Spectral gap of a quantum graph with 13 vertices and 21 wires

The wires are AB, AI, AK, BC, BD, CD, CH, DE, DJ, DL, EF, EM, FG, FJ, GH, GJ, HI, HK, IK, IL, JL of length 1. The Hamiltonian is −d²/dx², with ψ continuous and outgoing slopes that add up to zero at each vertex, so λ₁ = 0. Bound the gap λ₂. Which wire's length matters most?

Bounds are rounded outwards (lower ones down, upper ones up). Percentages and ratios come from the printed bounds.

Cutting EM disconnects the graph, so rearrangement compares it only with an interval of the same length 21 (Nicaise): λ₂ ≥ π²/441 ≥ 0.0223.

From above, take ψ linear on each wire, with A = −7, B = −3, C = −2, D = 2, E = 9, F = 7, G = 3, H = −4, I = −6, J = 4, K = −7, L = 0, M = 12.

wire | ℓ | ∫ψ′² | ∫ψ | ∫ψ²
AB | 1 | 16 | −5 | 79/3
AI | 1 | 1 | −13/2 | 127/3
AK | 1 | 0 | −7 | 49
BC | 1 | 1 | −5/2 | 19/3
BD | 1 | 25 | −1/2 | 7/3
CD | 1 | 16 | 0 | 4/3
CH | 1 | 4 | −3 | 28/3
DE | 1 | 49 | 11/2 | 103/3
DJ | 1 | 4 | 3 | 28/3
DL | 1 | 4 | 1 | 4/3
EF | 1 | 4 | 8 | 193/3
EM | 1 | 9 | 21/2 | 111
FG | 1 | 16 | 5 | 79/3
FJ | 1 | 9 | 11/2 | 31
GH | 1 | 49 | −1/2 | 13/3
GJ | 1 | 1 | 7/2 | 37/3
HI | 1 | 4 | −5 | 76/3
HK | 1 | 9 | −11/2 | 31
IK | 1 | 1 | −13/2 | 127/3
IL | 1 | 36 | −3 | 12
JL | 1 | 16 | 2 | 16/3
all | 21 | 274 | −1 | 1642/3

With its mean removed, λ₂ ≤ 274/(1642/3 − (−1)²/21) = 1918/3831 ≤ 0.5007.

On all such functions, ∫ψ′² − 0.48∫ψ² has the diagonal (2.52, 2.52, 2.52, 4.2, 2.52, 2.52, 2.52, 3.36, 3.36, 3.36, 2.52, 2.52, 0.84) and the off-diagonals −1.08 for ℓ = 1. Of its pivots 2.52, 2.06, 1.95, 2.24, 2.00, 1.94, 1.92, 1.50, 1.15, −6.95, 2.18, 2.90, 0.070, one is negative, so these functions' gap exceeds 0.48. The rest of a general ψ vanishes at the vertices, adds its energy without a cross term, and costs at least π². By Cauchy–Schwarz, 1/λ₂ ≤ 1/0.48 + 1/π², so λ₂ ≥ 0.4577. Dividing the wires into equal elements, the same two arguments give:

length | nodes | lower | upper | width/upper | time
1 | 13 | 0.475 | 0.500 | 5.0% | 3 ms
1/2 | 34 | 0.4791 | 0.4851 | 1.2% | 3 ms
1/4 | 76 | 0.4799 | 0.4815 | 0.33% | 5 ms
1/8 | 160 | 0.48017 | 0.48055 | 0.079% | 20 ms

On a wire of length ℓ, a solution of energy k² is fixed by its end values, which allows an exact count. The number of levels below k² is Σ⌊kℓ/π⌋ plus the number of negative Gaussian pivots of the vertex matrix with diagonal Σ cot kℓ and off-diagonals −1/sin kℓ.

Here every kℓ is below π, so only the pivots count.

k | pivots, A to M | count
0.69299 | 3.61, 2.93, 2.78, 3.11, 2.83, 2.75, 2.72, 1.97, 1.18, −18.2, 2.72, 4.01, 5.8×10⁻⁵ | 1
0.693 | 3.61, 2.93, 2.78, 3.11, 2.83, 2.75, 2.72, 1.97, 1.18, −18.2, 2.72, 4.01, −2.7×10⁻⁵ | 2

The count alone gives 0.480235 ≤ λ₂ ≤ 0.480249, and its lower bound is 22 times the first one.

Shortening a wire cannot lower λ₂. Here each in turn loses a length of 1/2.

wire | trial ψ at its vertices | new λ₂ ≥ | new λ₂ ≤ | change of midpoint
DE | 2, 9 | 0.54058 | 0.54060 | +13%
GH | 3, −4 | 0.53307 | 0.53308 | +11%
IL | −6, 0 | 0.52250 | 0.52251 | +8.8%
BD | −3, 2 | 0.50923 | 0.50924 | +6.0%
AB | −7, −3 | 0.50719 | 0.50720 | +5.6%
CD | −2, 2 | 0.49969 | 0.49970 | +4.1%
FG | 7, 3 | 0.50875 | 0.50876 | +5.9%
JL | 4, 0 | 0.49859 | 0.49860 | +3.8%
EM | 9, 12 | 0.52581 | 0.52582 | +9.5%
FJ | 7, 4 | 0.50317 | 0.50318 | +4.8%
HK | −4, −7 | 0.50564 | 0.50565 | +5.3%
CH | −2, −4 | 0.48759 | 0.48760 | +1.5%
DJ | 2, 4 | 0.48799 | 0.48800 | +1.6%
DL | 2, 0 | 0.48507 | 0.48508 | +1.0%
EF | 9, 7 | 0.51354 | 0.51355 | +6.9%
HI | −4, −6 | 0.49490 | 0.49491 | +3.1%
AI | −7, −6 | 0.49964 | 0.49965 | +4.0%
BC | −3, −2 | 0.48371 | 0.48372 | +0.72%
GJ | 3, 4 | 0.48666 | 0.48667 | +1.3%
IK | −6, −7 | 0.50120 | 0.50121 | +4.4%
AK | −7, −7 | 0.50273 | 0.50274 | +4.7%

Among these, the largest rise is 13%, for DE.